How much do the electrons of Bi¹⁹⁺ repel?

The bismuth ion Bi¹⁹⁺ has 64 electrons and a fixed nucleus, with H = Σᵢ(−½∇ᵢ² − 83/rᵢ) + W (continuum, nonrelativistic, atomic units), where W sums 1/rᵢⱼ over 2016 pairs. Bound ⟨W⟩ and ⟨Σ1/rᵢ⟩ in an exact ground state, of energy E.

Bounds are rounded outwards (lower ones down, upper ones up). The gap and percentages come from the printed numbers.

The Hartree–Fock determinant [Kr] 4d¹⁰ 4f¹⁴ 5s² 5p² ³P gives E ≤ −19965. So for any number t, a lower bound L on H + tW gives, in the ground state, t⟨W⟩ ≥ L − E ≥ L + 19965. Smearing the 64 electrons to Gaussians of width s lowers their repulsion, and their difference from a screening charge (charges q shaped like exp(−r²/a²)) has a positive Coulomb energy. Dropping that square gives Onsager's inequality W ≥ Σᵢu(rᵢ) − D, with u(r) = maxₛ[Σq erf(r/√(a² + s²))/r − 1/(√(2π)s)] and D = ΣΣqq′/√(π(a² + a′²)). That leaves independent electrons, whose lowest levels we add up. At t = 0, (q, a) = (2, 0.019), (7.3, 0.057), (18, 0.15), (35.9, 0.39) gives D ≤ 6806.68 (the unrounded sum of self-energies near 84.0, 373, 862, 1318 and cross terms near 274, 269, 207, 924, 750, 1745). At a few radii, with one term for each Gaussian and the smeared electron's self-energy last, adding the terms as rounded:

r | best s | u(r) | screened charge 83 − ru
0.01 | 0.012 | 94 + 140 + 135 + 104 − 33 = 440 | 78.6
0.03 | 0.018 | 60 + 127 + 133 + 104 − 22 = 402 | 70.9
0.1 | 0.038 | 20.0 + 70.2 + 115.1 + 101.2 − 10.5 = 296.0 | 53.4
0.3 | 0.089 | 6.7 + 24.3 + 59.1 + 85.1 − 4.5 = 170.7 | 31.8
1 | 0.36 | 2.00 + 7.30 + 17.99 + 35.62 − 1.11 = 61.80 | 21.2

Lower bounds on the filled levels of −½∇² − 83/r + u are 1s² −3020.63, 2s² −528.85, 2p⁶ −511.78, 3s² −140.84, 3p⁶ −132.40, 3d¹⁰ −116.26, 4s² −44.96, 4p⁶ −41.13, 4d¹⁰ −33.93, 4f¹⁴ −24.01, 5s² −19.89, 5p² −18.35, so E ≥ −13496.94 − 6806.68 ≥ −20304. That gap, 339 or 1.7% of the upper bound's size, gets divided by t, so t can't be small, while a large t distorts the atom.

The ground state's kinetic energy is |E| (virial theorem), so rescaling it gives the sharper 2|E| − t⟨W⟩ ≤ 2√(|E||L|). As |E| − √(|E||L|) grows with |E| here, 19965 may stand for |E|. The table shows both versions.

t | L | ⟨W⟩, plain | ⟨W⟩, rescaled
−1 | −28108 | ≤ 8143 | ≤ 7449
−0.95 | −27652 | ≤ 8092 | ≤ 7435
−0.7 | −25474 | ≤ 7870 | ≤ 7392
−0.5 | −23853 | ≤ 7776 | ≤ 7431
−0.3 | −22345 | ≤ 7934 | ≤ 7711
−0.2 | −21634 | ≤ 8345 | ≤ 8178
−0.1 | −20954 | ≤ 9890 | ≤ 9771
0.07 | −19869 | ≥ 1371 | ≥ 1373
0.15 | −19392 | ≥ 3820 | ≥ 3847
0.2 | −19106 | ≥ 4295 | ≥ 4342
0.3 | −18569 | ≥ 4653 | ≥ 4737
0.5 | −17645 | ≥ 4640 | ≥ 4783
0.7 | −16897 | ≥ 4382 | ≥ 4565

At t = −0.7, with u and D multiplied by 0.3, (q, a) = (2.2, 0.019), (7.9, 0.059), (20.5, 0.14), (33.2, 0.28) gives 0.3D ≤ 2685.66 (the unrounded sum of self-energies near 30.5, 127, 359, 471 and cross terms near 94.9, 108, 88.1, 361, 310, 736) and, per electron, the lower bounds 1s² −3295.23, 2s² −742.40, 2p⁶ −736.45, 3s² −295.86, 3p⁶ −292.41, 3d¹⁰ −285.86, 4s² −154.02, 4p⁶ −152.08, 4d¹⁰ −148.44, 4f¹⁴ −143.46, 5s² −94.36, 5p² −93.28, so H + tW ≥ −22787.38 − 2685.66 ≥ −25474. Hence ⟨W⟩ ≤ 2(19965 − √(19965 × 25474))/(−0.7) ≤ 7392.

At t = 0.5, with u and D multiplied by 1.5, (q, a) = (4.7, 0.029), (17.8, 0.12), (22.8, 0.39), (12.3, 1.5) gives 1.5D ≤ 6805.77 (the unrounded sum of self-energies near 456, 1580, 798, 60.4 and cross terms near 1147, 464, 65.2, 1683, 246, 306) and, per electron, the lower bounds 1s² −2906.78, 2s² −451.59, 2p⁶ −428.25, 3s² −95.29, 3p⁶ −84.83, 3d¹⁰ −65.02, 4s² −18.10, 4p⁶ −14.22, 4d¹⁰ −7.38, 5s² −1.79, 5p⁶ −0.68, 10 at the edge of the continuum −0.01, so H + tW ≥ −10839.08 − 6805.77 ≥ −17645. Hence ⟨W⟩ ≥ 2(19965 − √(19965 × 17645))/0.5 ≥ 4783.

So 4783 ≤ ⟨W⟩ ≤ 7392, around the determinant's 6549. The width is 40% of that value and 7.7 times the energy gap, and rescaling removed 16% of the plain interval. The virial theorem also gives 83⟨Σ1/rᵢ⟩ = ⟨W⟩ + 2|E|, so ⟨Σ1/rᵢ⟩ is between (4783 + 39930)/83 ≥ 538 and (7392 + 40608)/83 ≤ 579. The determinant has 2 × 82.5 + 2 × 19.5 + 6 × 19.5 + 2 × 7.6 + 6 × 7.5 + 10 × 7.5 + 2 × 3.4 + 6 × 3.3 + 10 × 3.1 + 14 × 2.9 + 2 × 1.6 + 2 × 1.5 ≈ 561, subshell by subshell. The ratio of repulsion to nuclear attraction, ⟨W⟩/(⟨W⟩ + 2|E|), lies between 0.105 and 0.157.